Ground-state phase diagram of the hard-core lattice gas on the square lattice

The infinite square lattice consists of the integer points (x, y), with metric R² = x² + y². Each site has an occupation n = 0 or 1, and H = Σ V nᵢnⱼ − Σ μ nᵢ, counting each pair once, with couplings labelled by symmetry class. No two particles may form a pair of class 1, 2, 3 or 4.

class | R² | example | pairs per site
1 | 1 | (0,0) to (1,0) | 2
2 | 2 | (0,0) to (1,1) | 2
3 | 4 | (0,0) to (2,0) | 2
4 | 5 | (0,0) to (2,1) | 4
5 | 8 | (0,0) to (2,2) | 2
7 | 10 | (0,0) to (3,1) | 4

Bound the ground-state energy per site, E₀, for all real V₅, V₇ and μ.

With spatial averages θ = ⟨n⟩ and P = ⟨nᵢnⱼ⟩, the energy per site is E = −μθ + 2V₅P₅ + 4V₇P₇. An inequality that holds in every state of a small cluster can be averaged over all the cluster's symmetry images. That makes it a linear constraint on these moments in any configuration, periodic or not. Below, a, b, c, … are the values on a cluster's sites, in order, and brackets give the classes of their pairs.

On the right triangle a (1,0), b (0,1), c (3,2) [ab excluded; ac in class 5; bc in 7], the integer N = a+b−c has ⟨N⟩ = θ and ⟨N²⟩ = 3θ − 2P₅ − 2P₇, so N(N−1) ≥ 0 gives L₁ = θ − P₅ − P₇ ≥ 0.
On the triangle a (0,0), b (3,1), c (0,2) [ac excluded; ab, bc in 7], (a−b+c)(a−b+c−1) ≥ 0 gives L₂ = θ − 2P₇ ≥ 0.
On a (0,0), b (1,0), c (2,0), d (0,1), e (1,1), f (2,1), g (0,2), k (1,2), l (2,2) [ab, ac, ad, ae, af, ag, ak, bc, bd, be, bf, bg, bk, bl, cd, ce, cf, ck, cl, de, df, dg, dk, dl, ef, eg, ek, el, fg, fk, fl, gk, gl, kl excluded; al, cg in 5], N = a+b+c+d+e+f+g+k+l has ⟨N⟩ = 9θ and ⟨N²⟩ = 9θ + 4P₅, so (N−1)(N−2) ≥ 0 gives L₃ = 1 − 9θ + 2P₅ ≥ 0.
On a (1,−1), b (0,0), c (1,0), d (2,0), e (−1,1), f (0,1), g (1,1), k (2,1), l (0,2), m (1,2), o (2,2), add these lines, whose means follow the arrows:
  −2(b + c + d + f + g + k + l + m + o) → −18θ
  2(bo + dl) − 2ae → 2P₅
  ao + eo → 2P₇
Over 22 allowed states the least sum is −2, so L₄ = 1 − 9θ + P₅ + P₇ ≥ 0.
On a (0,−1), b (1,−1), c (−1,0), d (0,0), e (1,0), f (2,0), g (−1,1), k (0,1), l (1,1), m (2,1), o (0,2), p (1,2), r (2,2), add:
  b + g − (a + c + d + e + f + k + l + m + o + p) → −8θ
  am + bg + cp + fo → 4P₅
  ap + cm − (bo + fg) − 2(br + gr) → −4P₇
  ao + cf − (bp + gm) → 0, in a further class 6, with R² = 9
Over 32 allowed states the least sum is −1, so L₅ = 1 − 8θ + 4P₅ − 4P₇ ≥ 0.

These, with the obvious P₅ ≥ 0 and P₇ ≥ 0, enclose a polytope with 6 vertices. As E is linear, its least value at a vertex bounds E₀ from below.

vertex | k with Lₖ = 0 | θ | P₅ | P₇ | E
I | 1, 2 | 0 | 0 | 0 | 0
II | 1, 4 | 1/8 | 1/8 | 0 | (2V₅ − μ)/8
III | 1, 2, 3, 4, 5 | 1/8 | 1/16 | 1/16 | (V₅ + 2V₇ − μ)/8
IV | 3, 5 | 1/9 | 0 | 1/36 | (V₇ − μ)/9
V | 3, 4 | 1/9 | 0 | 0 | −μ/9
VI | 2, 5 | 1/10 | 0 | 1/20 | (2V₇ − μ)/10

Periodic structures realize these:
I: the empty lattice.
II: particles only at (0,0), with periods (2,2), (2,−2) (8-site 2√2×2√2 cell).
III: particles only where 3x − y ≡ 0 mod 8 (8-site cell).
IV: particles only where 3x − y ≡ 0 mod 9 (9-site cell).
V: particles only at (0,0), with periods (3,0), (0,3) (9-site 3×3 cell).
VI: particles only where 3x − y ≡ 0 mod 10 (10-site √10×√10 cell).

As all 6 are realized, the bound is always exact. A realized vertex is a ground state wherever no adjacent vertex (in brackets) is lower:
I: 2V₅ ≥ μ (II), V₅ + 2V₇ ≥ μ (III), μ ≤ 0 (V), 2V₇ ≥ μ (VI).
II: μ ≥ 2V₅ (I), 2V₇ ≥ V₅ (III), μ ≥ 18V₅ (V).
III: μ ≥ V₅ + 2V₇ (I), V₅ ≥ 2V₇ (II), μ ≥ 9V₅ + 10V₇ (IV), μ ≥ 9V₅ + 18V₇ (V), μ ≥ 5V₅ + 2V₇ (VI).
IV: 9V₅ + 10V₇ ≥ μ (III), V₇ ≤ 0 (V), 8V₇ + μ ≥ 0 (VI).
V: μ ≥ 0 (I), 18V₅ ≥ μ (II), 9V₅ + 18V₇ ≥ μ (III), V₇ ≥ 0 (IV).
VI: μ ≥ 2V₇ (I), 5V₅ + 2V₇ ≥ μ (III), 8V₇ + μ ≤ 0 (IV).

The last table starts from the box in which each moment has its own range, and admits the Lₖ by cluster size. It counts the region's vertices and those that a structure realizes. The searches whose results were kept took 0.1 s, with candidate clusters and inequalities already listed.

inequalities | vertices | realized | relative volume
none | 8 | 1 | 4860
up to 3 sites | 5 | 1 | 608
up to 9 sites | 5 | 3 | 1.12
up to 11 sites | 5 | 4 | 1.02
up to 13 sites | 6 | 6 | 1.00